Bounds on ⟨1/r₂⟩ and ⟨1/r₁₂⟩ in the lowest P° state of charges −2, −1, +4 with masses 2, 3, ∞

Particles 1, 2 and 3 have charges −2, −1, +4 and masses 2, 3, ∞, and move in continuous space. With ħ = 1,
H = p₁²/4 + p₂²/6 − 8/r₁ − 4/r₂ + 2/r₁₂,
where r₁ and r₂ are measured from particle 3.
The P° sector has L = 1 and odd parity. Enclose ⟨1/r₂⟩ and ⟨1/r₁₂⟩ in the lowest P° state of the exact problem.

Bounds and intervals are rounded outwards (lower ends down, upper ends up). Percentages come from the printed bounds.

Let E(h) be the sector's lowest level for H + hO. The exact state of H is a trial function for it, so E(h) ≤ E(0) + h⟨O⟩, and for h > 0
(E(h) − E(0))/h ≤ ⟨O⟩ ≤ (E(0) − E(−h))/h.
Both sides need lower bounds on E(±h), but only an upper bound on E(0), which Rayleigh–Ritz gives. The lower bounds are Temple's E ≥ ⟨H⟩ − σ²/(ρ − ⟨H⟩), with σ² the variance of Lehmann's optimal function. The number ρ bounds the second level of H ± hO from below. It comes from a comparison atom with a fixed centre, by Bazley's projection, which replaces 1/r₁₂ by the inverse of the matrix of r₁₂ on a few hydrogenic states. If each energy is enclosed to within δ, then for small h the interval's width is about |E″|h + 2δ/h, and the two errors balance at h = √(2δ/|E″|).

O = 1/r₂ in the P° state. The functions are
ψ = [w₂P(Ω) + w₁P(Ω − 2)] exp(−16r₁ − 5.1r₂) + [w₂P(Ω − 1) + w₁P(Ω − 2)] exp(−18r₁ − 18r₂),
where wⱼ = xⱼ + iyⱼ, and each P(n) is any polynomial of degree n in r₁, r₂, r₁₂ (absent for n < 0).
h | ⟨O⟩ at Ω = 2 (16 terms, 0.1 s) | ⟨O⟩ at Ω = 4 (75 terms, 2 s) | ⟨O⟩ at Ω = 5 (131 terms, 6 s)
0.2 | [0.5, 2.4] | [1.43, 1.61] | [1.44, 1.61]
0.06 | [−1.2, 4.2] | [1.47, 1.58] | [1.496, 1.549]
0.02 | [−7, 10] | [1.43, 1.62] | [1.507, 1.538]
0.006 | [−25, 28] | [1.23, 1.81] | [1.495, 1.550]
0.002 | [−76, 79] | [0.6, 2.4] | [1.44, 1.60]
0.0006 | [−257, 260] | [−1.4, 4.4] | [1.27, 1.78]
At h = −0.02, H + hO = 0.25p₁² + (1/6)p₂² − 8/r₁ − 4.02/r₂ + 2/r₁₂. Without the repulsion its second level is 1s3p at −66.693, and projecting on 8 states gives −64.710, so ρ = −64.71. The last column's entry at h = 0.02 comes from E(−0.02) ≥ −65.542673, E(0) ≤ −65.511917 and E(0.02) ≥ −65.481776, and the others likewise from bounds that aren't shown. The Ritz functions themselves give ⟨O⟩ = 1.570, 1.523 and 1.522, uncertified. Second differences of Ritz values give |E″| ≈ 0.78, so the balance predicts h ≈ 0.066 at Ω = 4 (δ = 0.0017) and h ≈ 0.020 at Ω = 5 (δ = 1.5e-4), and is quoted only where it fits the table.

O = 1/r₁₂ in the P° state.
h | ⟨O⟩ at Ω = 2 (16 terms, 0.1 s) | ⟨O⟩ at Ω = 4 (75 terms, 2 s) | ⟨O⟩ at Ω = 5 (131 terms, 7 s)
0.2 | [0.4, 2.3] | [1.42, 1.60] | [1.43, 1.59]
0.06 | [−1.3, 4.1] | [1.46, 1.57] | [1.487, 1.538]
0.02 | [−7, 10] | [1.41, 1.61] | [1.497, 1.528]
0.006 | [−25, 28] | [1.22, 1.80] | [1.485, 1.540]
0.002 | [−76, 79] | [0.6, 2.4] | [1.43, 1.59]
0.0006 | [−257, 260] | [−1.4, 4.4] | [1.26, 1.77]
At h = −0.02, H + hO = 0.25p₁² + (1/6)p₂² − 8/r₁ − 4/r₂ + 1.98/r₁₂. Without the repulsion its second level is 1s3p at −66.667, and projecting on 8 states gives −64.710, so ρ = −64.71. The last column's entry at h = 0.02 comes from E(−0.02) ≥ −65.542473, E(0) ≤ −65.511917 and E(0.02) ≥ −65.481963, and the others likewise from bounds that aren't shown. The Ritz functions themselves give ⟨O⟩ = 1.560, 1.513 and 1.513, uncertified. Second differences of Ritz values give |E″| ≈ 0.75, so the balance predicts h ≈ 0.067 at Ω = 4 (δ = 0.0017) and h ≈ 0.020 at Ω = 5 (δ = 1.5e-4), and is quoted only where it fits the table.

What follows, from the best two ends in each table.
1.507 ≤ ⟨1/r₂⟩ ≤ 1.538, a width of 2.0% of its midpoint. By Jensen's inequality ⟨r₂⟩ ≥ 0.650.
1.497 ≤ ⟨1/r₁₂⟩ ≤ 1.528, a width of 2.0% of its midpoint. By Jensen's inequality ⟨r₁₂⟩ ≥ 0.654.